Bose–Hubbard model on the rock-salt lattice at filling 3/4

Each site of the infinite rock-salt lattice (simple cubic, with A and B sites alternating) holds any number of bosons, n = b†b. An A site (1/2 of all) has 6 neighbours, and a B site has 6 neighbours.
H = −Σ_⟨ij⟩ K_ij + Σ u_i, with K_ij = b_i†b_j + h.c. and u = (5/2)n(n − 1), to which B sites add (3/2)n.
Bound e, the lowest energy per site at mean density ⟨n⟩ = 3/4.

Bounds and percentage ranges are rounded outwards (lower ends down, upper ends up). Gaps and other percentages come from the printed numbers.

Anderson's bound writes H as a sum of overlapping cluster Hamiltonians h, each at least its lowest level. A chemical potential handles the density: replacing u by v = u + 3.02n shifts e by 2.265. Each h conserves N = Σ n, so small N can be diagonalized (levels at or near the minimum are rounded down, to certified floors). For the tail of large N, h is bounded by a sum of one-site floors, since ±K_ij ≤ n_i + n_j.
A bond, from A to B, has h = −K₁₂ + (1/6)v₁ + (1/6)v₂. On |0, 2⟩, |1, 1⟩, |2, 0⟩ it is [2.34, −√2, 0; −√2, 377/300, −√2; 0, −√2, 1.84]. For N = 0…3 the lowest levels are 0, −0.3795, −0.3798, 0.018. For whole n the floor is (5/12)n² − (137/150)n ≥ 0.6n − 1.36 on A and (5/12)n² − (199/300)n ≥ 0.6n − 0.86 on B, so h ≥ 0.6N − 2.22, which is at least 0.18 from N = 4 on. So e ≥ −2.265 + 3 × (−0.3798) ≥ −3.405.

For the star of bonds around a B site, let h be u + 2.57n at the centre, plus the mean of u + 2.57n − 6K over its 6 neighbours. For N = 0…8 the lowest levels are 0, −0.803, −1.402, −1.833, −2.114, −2.2531, −2.2525, −2.113, −1.835, and none is below −1.418 from there to N = 14. For whole n the floor is 2.5n² − 4.43n ≥ 1.2n − 3.13 on the centre and (5/12)n² − (593/600)n ≥ 1.2n − 2.815 on each of 6 tips, so h ≥ 1.2N − 20.02, which is at least −2.02 from N = 15 on. The stars add up to H with u replaced by u + 2.57n, so e ≥ −1.9275 + 1/2 × (−2.2531) ≥ −3.055.

Trial states bound e from above. The best Gutzwiller product of one-site states that was found has probabilities P(0), P(1), … ≈ 0.359, 0.480, 0.144, 0.016, 0.001, <0.001, … with |⟨b⟩| = 0.88 on A, and 0.448, 0.435, 0.107, 0.010, <0.001, … with |⟨b⟩| = 0.81 on B. From its unrounded amplitudes, on-site energy 1.3519 and hopping −4.2505 give e ≤ −2.898. Products of clusters of 2 sites, holding 1/6 of the bonds, give −2.903. Those of 4 sites, holding 1/3 of the bonds, give −2.907.

In the table, a cluster's bonds first have equal weights within a class, each with its share of its ends. Then each u, n and bond gets its own weight. The chemical potential is optimized for every entry. Sectors up to the listed N are certified one by one, on symmetric states, which hold the lowest level by Perron–Frobenius. Gaps from the reweighted bounds to −2.907 are relative to T = 4.25, the size of the hopping energy in the cluster product.
clusters | sites | N ≤ | states in the largest sector | e ≥ (equal) | e ≥ (reweighted) | gap | seconds
bonds | 2 | 24 | 25 | −3.404 | −3.404 | 12% | 0.1
4-rings | 4 | 8 | 55 | −3.213 | −3.213 | 7.2% | 0.09
two 4-rings on one bond | 6, 6 | 12 | 3164 | −3.106 | −3.098 | 4.5% | 3
stars | 7, 7 | 14 | 388 | −3.063 | −3.054 | 3.5% | 1

Once averaged over the lattice's symmetries, a state has the same ⟨n⟩, ⟨u⟩ and ⟨K⟩ throughout each class, and reweighting exploits that. The optimum of the equally weighted stars has these uncertified averages:
part | averages | its best share of the class's u or K
α: 1 A site of degree 6 | ⟨n⟩ = 0.84, ⟨u⟩ = 0.93 | 0.01
β: 6 B sites of degree 1 | ⟨n⟩ = 0.69, ⟨u⟩ = 1.63 | <0.01
6 bonds α–β | ⟨K⟩ = 1.46 | <0.01
γ: 1 B site of degree 6 | ⟨n⟩ = 0.67, ⟨u⟩ = 1.62 | 1.00
δ: 6 A sites of degree 1 | ⟨n⟩ = 0.80, ⟨u⟩ = 0.78 | 0.99
6 bonds γ–δ | ⟨K⟩ = 1.41 | 1.00
After reweighting, and leaving out any cluster whose bonds get almost no weight, ⟨u⟩ = 0.83 on A sites, ⟨u⟩ = 1.66 on B sites and ⟨K⟩ = 1.43 on bonds. Leaving the weights of n, of u or of the bonds unoptimized gives −3.062, −3.062 or −3.060. With all weights free, also making equivalent sites agree on every P(n) up to n = 4 adds nothing visible. Thus −3.054 ≤ e ≤ −2.907, and the Gutzwiller bound is too high by 0.21% to 3.7% of T.

With the hopping scaled by s, using reweighted stars:
s | e ≥ | Gutzwiller e ≤ | its largest |⟨b⟩|
1/4 | −0.075 | 0.008 | 0.71
1/2 | −0.978 | −0.852 | 0.84
3/4 | −1.994 | −1.850 | 0.87
5/4 | −4.137 | −3.970 | 0.88
3/2 | −5.232 | −5.057 | 0.88
2 | −7.441 | −7.253 | 0.88
As e is concave in s, the true hopping energy at s = 1 is at least (−7.441 + 2.907)/1 = −4.534 and at most (−2.907 + 0.978)/0.5 = −3.858.